A quantum dot of ten unit cubes in two layers

Layer 1:
A B ·
C D E
F G H

Layer 2:
· I ·
· · ·
J · ·

Layers are stacked along z, with x to the right and y up the page. Bound the lowest eigenvalue λ of the continuum −∇² in the union of A to J, with ψ = 0 on its surface. Which shared faces matter most to the lower bound?

Bounds are rounded outwards (lower ones down, upper ones up). Gaps and losses come from the printed bounds.

Enlarging the dot lowers λ, so the enclosing 3×3×2 box gives λ ≥ π²(1/9 + 1/9 + 1/4) ≥ 4.660. The ball of the same volume 10, with a radius just under 1.3366, lies lower too (Faber–Krahn), so λ ≥ π²/1.3366² ≥ 5.524. Along a wall-to-wall chord of length ℓ, the kinetic energy is at least π²/ℓ² per unit probability. Summed over the axis-parallel chords through a point, 1/ℓ² is 1/9 + 1/9 + 1/4 = 17/36 in F; 1/9 + 1/4 + 1/4 = 11/18 in B; 1/9 + 1/9 + 1 = 11/9 in C, D and G; 1/9 + 1/4 + 1 = 49/36 in A, E and H; 1/4 + 1 + 1 = 9/4 in I and J. So λ ≥ 17π²/36 ≥ 4.660.

A plane section, which costs at least its own lowest level (certified separately), can replace two of the chords. Each cube then pays for its section and for the chord normal to it.

normal | sections and their lower bounds | a cheapest cube | λ ≥
x | ACFJ, BDGI 9.35; EH 12.33 | C: 9.35 + π²/9 | 10.44
y | FGHJ 9.35; ABI 9.58; CDE 10.96 | F: 9.35 + π²/9 | 10.44
z | ABCDEFGH 2.72; I, J 19.73 | B: 2.72 + π²/4 | 5.18

The inscribed 2×3×1 box ABCDFG gives λ ≤ 49π²/36 ≤ 13.44. A better trial state mixes the normalized ground states of four boxes, each extended by zero: u₁ on ABCDFG (2×3×1, level 13.44), u₂ on CDEFGH (3×2×1, level 13.44), u₃ on BI (1×1×2, level 22.21) and u₄ on FJ (1×1×2, level 22.21). Where they overlap, (∫uᵢuⱼ, ∫∇uᵢ·∇uⱼ) is (0.656, 7.92) for u₁u₂; (0.129, 0.779) for u₁u₃, u₁u₄ and u₂u₄. These are rounded to the safe side, and ψ = 10u₁ + 9u₂ + u₃ + 2u₄ has ∫ψ² ≥ 316.464 and ∫|∇ψ|² ≤ 4044.074, so λ ≤ 12.78.

Hersch's method gives each shared face its own number p, and adds p∫ψ² over that face to the energy on one side and −p∫ψ² on the other, which changes nothing in total. Each cube then separates into intervals with these Robin coefficients at their ends (∞ at walls), and λ is at least the lowest cube's level. The table gives each interval's two coefficients and its ground state, with rounded constants and coordinates measured within the cube, and adds up the exact levels, each rounded down.

cube | x ends: ground state | y | z | level ≥
A | (∞, −1): x | (−0.2, ∞): sin(1.43(1−y)) | (∞, ∞): sin(πz) | 2.05 + 9.86 = 11.91
B | (1, ∞): sin(2.03(1−x)) | (−0.3, ∞): sin(1.35(1−y)) | (∞, 2.8): sin(2.43z) | 4.11 + 1.82 + 5.89 = 11.82
C | (∞, −0.3): sin(1.35x) | (−0.1, 0.2): cos(0.278y + 0.35) | (∞, ∞): sin(πz) | 1.82 + 0.07 + 9.86 = 11.75
D | (0.3, 1.4): cos(1.14x − 0.26) | (0.3, 0.3): cos(0.756y − 0.38) | (∞, ∞): sin(πz) | 1.30 + 0.57 + 9.86 = 11.73
E | (−1.4, ∞): sinh(1.14(1−x)) | (0.5, ∞): sin(1.84(1−y)) | (∞, ∞): sin(πz) | −1.31 + 3.37 + 9.86 = 11.92
F | (∞, 0.4): sin(1.79x) | (∞, 0.1): sin(1.63y) | (∞, 2.8): sin(2.43z) | 3.20 + 2.66 + 5.89 = 11.75
G | (−0.4, 0.8): sin(0.266(1−x) + 0.32) | (∞, −0.3): sin(1.35y) | (∞, ∞): sin(πz) | 0.07 + 1.82 + 9.86 = 11.75
H | (−0.8, ∞): sin(0.759(1−x)) | (∞, −0.5): sin(1.17y) | (∞, ∞): sin(πz) | 0.57 + 1.35 + 9.86 = 11.78
I | (∞, ∞): sin(πx) | (∞, ∞): sin(πy) | (−2.8, ∞): sinh(2.78(1−z)) | 9.86 + 9.86 − 7.72 = 12.00
J | (∞, ∞): sin(πx) | (∞, ∞): sin(πy) | (−2.8, ∞): sinh(2.78(1−z)) | 9.86 + 9.86 − 7.72 = 12.00

Hence λ ≥ 11.73, set by D, which beats the planes' 10.44. Subdividing tightens this. Each row below uses the optimal p on its grid for the lower bound, and Rayleigh–Ritz with piecewise triquadratic functions for the upper one. Graded parts grow as 1:3:5 from both ends.

parts per side | numbers p | functions | lower | upper | gap/upper | time
1 | 12 | 25 | 11.79 | 12.52 | 5.8% | 10 ms
2 equal | 168 | 387 | 11.96 | 12.38 | 3.4% | 40 ms
4 equal | 1632 | 4039 | 12.12 | 12.30 | 1.5% | 0.4 s
4 graded | 1632 | 4039 | 12.16 | 12.29 | 1.1% | 0.4 s
6 graded | 5832 | 14795 | 12.216 | 12.272 | 0.46% | 2.6 s

The undivided cubes give 11.79 with optimal p. Here one face at a time is held at p = 0, a plain Neumann cut, and the others are re-optimized.

face | size of its best p | λ ≥ | loss
B–I | 2.84 | 11.01 | 0.78
F–J | 2.84 | 11.11 | 0.68
D–E | 1.48 | 11.44 | 0.35
A–B | 0.98 | 11.56 | 0.23
B–D | 0.32 | 11.73 | 0.06
C–D | 0.28 | 11.75 | 0.04
D–G | 0.32 | 11.75 | 0.04
G–H | 0.73 | 11.75 | 0.04
F–G | 0.33 | 11.76 | 0.03
E–H | 0.58 | 11.77 | 0.02
A–C | 0.28 | 11.78 | 0.01
C–F | 0.17 | 11.78 | 0.01